A sum of squares for the XY model on an infinite stub chain

Each site has a spin ½ with Pauli matrices X, Y, Z, and a string is a product of these. H is the sum of h over all shifts of the site numbers by multiples of 3. Enclose the ground-state energy per cell, e₀, for
  h = −2X₁X₂ − X₁X₃ − X₃X₄ − 2Y₁Y₂ − 2Y₁Y₃ − 2Y₃Y₄

Bounds are rounded outwards (lower ones down, upper ones up). Unless stated otherwise, percentages come from the rounded numbers as printed.

Giving each term its own lowest eigenvalue, e₀ ≥ −10. The aim is to write the energy as a constant plus squares A†A, whose means cannot be negative. H is unchanged by shifts. Average the ground state over them, and write ≃ between operators that then have equal means. In A†A, two strings with real coefficients leave a cross term only if they commute, and a relative factor i reverses that. Take
  A₁ = 1 − 3X₁X₃ + 3iZ₁Y₂X₃ + iY₃Z₄X₅
    A₁†A₁ = 20 − 6X₁X₃ − 18Y₁Y₂ + 6X₁Z₃Z₄X₅
  A₂ = 3X₃X₄ − Y₄Y₅ − iZ₁X₂Y₃ − 3iX₃Z₄Y₅
    A₂†A₂ = 20 + 6Z₁X₂Z₃X₄ − 18Y₄Y₅ − 6X₃X₄ ≃ 20 + 6Z₁X₂Z₃X₄ − 18Y₁Y₂ − 6X₃X₄
  A₃ = 6 − 3X₁X₂ − 6Y₁Y₃ − 2iY₁Z₃X₄
    A₃†A₃ = 85 − 36X₁X₂ − 72Y₁Y₃ − 12Z₁X₂Z₃X₄ − 24X₃X₄
  A₄ = 6Y₃ − 6Y₄ + 2iX₁Z₃ − 3iZ₄X₅
    A₄†A₄ = 85 − 72Y₃Y₄ − 24X₁X₃ − 36X₄X₅ − 12X₁Z₃Z₄X₅ ≃ 85 − 72Y₃Y₄ − 24X₁X₃ − 36X₁X₂ − 12X₁Z₃Z₄X₅
Let W = 2A₁†A₁ + 2A₂†A₂ + A₃†A₃ + A₄†A₄, and compare it with the energy term by term:
operator | coefficient in W | in 36h
X₁X₂ | −36 − 36 = −72 | −72
X₁X₃ | 2·(−6) − 24 = −36 | −36
X₃X₄ | 2·(−6) − 24 = −36 | −36
Y₁Y₂ | 2·(−18) + 2·(−18) = −72 | −72
Y₁Y₃ | −72 | −72
Y₃Y₄ | −72 | −72
X₁Z₃Z₄X₅ | 2·6 − 12 = 0 | 0
Z₁X₂Z₃X₄ | 2·6 − 12 = 0 | 0
1 | 2·20 + 2·20 + 85 + 85 = 250 | 0
So 36h ≃ W − 250. As ⟨W⟩ ≥ 0, e₀ ≥ −125/18 ≥ −6.9445.

For an upper bound, start from the uniform mixture with Y₁Y₂ = Y₁Y₃ = Y₃Y₄ = 1, repeated every three sites. With c = cos θ and s = sin θ, U = exp(iθG/2) has U†PU = cP + i·sPG if P anticommutes with G. Apply U, with all its repeats, in turn for
  G = Z₁X₂Y₃, c₁ = 15/17, s₁ = 8/17
  G = Z₁Y₂X₃, c₂ = 40/41, s₂ = 9/41
  G = X₃Z₄Y₅, c₃ = 40/41, s₃ = 9/41
Only products of the fixed strings have nonzero means in the starting state, so ⟨X₁X₂⟩ = s₁ = 8/17, ⟨X₁X₃⟩ = s₂c₃ = 360/1681, ⟨X₃X₄⟩ = c₂s₃ = 360/1681, ⟨Y₁Y₂⟩ = c₂c₃ = 1600/1681, ⟨Y₁Y₃⟩ = c₁c₃² = 24000/28577, ⟨Y₃Y₄⟩ = c₁c₂² = 24000/28577. This gives ⟨h⟩ = −2·(8/17) − 360/1681 − 360/1681 − 2·(1600/1681) − 2·(24000/28577) − 2·(24000/28577) ≤ −6.6324.

Hence −6.9445 ≤ e₀ ≤ −6.6324, a gap of 4.7% of the trial energy's depth below the spectrum's mean (at 0). A ring of 12 sites gives −6.665 (uncertified). Of the unrounded lower bound's slack in that ring, in shares rounded to add up, the squares in turn hold 26%, 26%, 24%, 24%.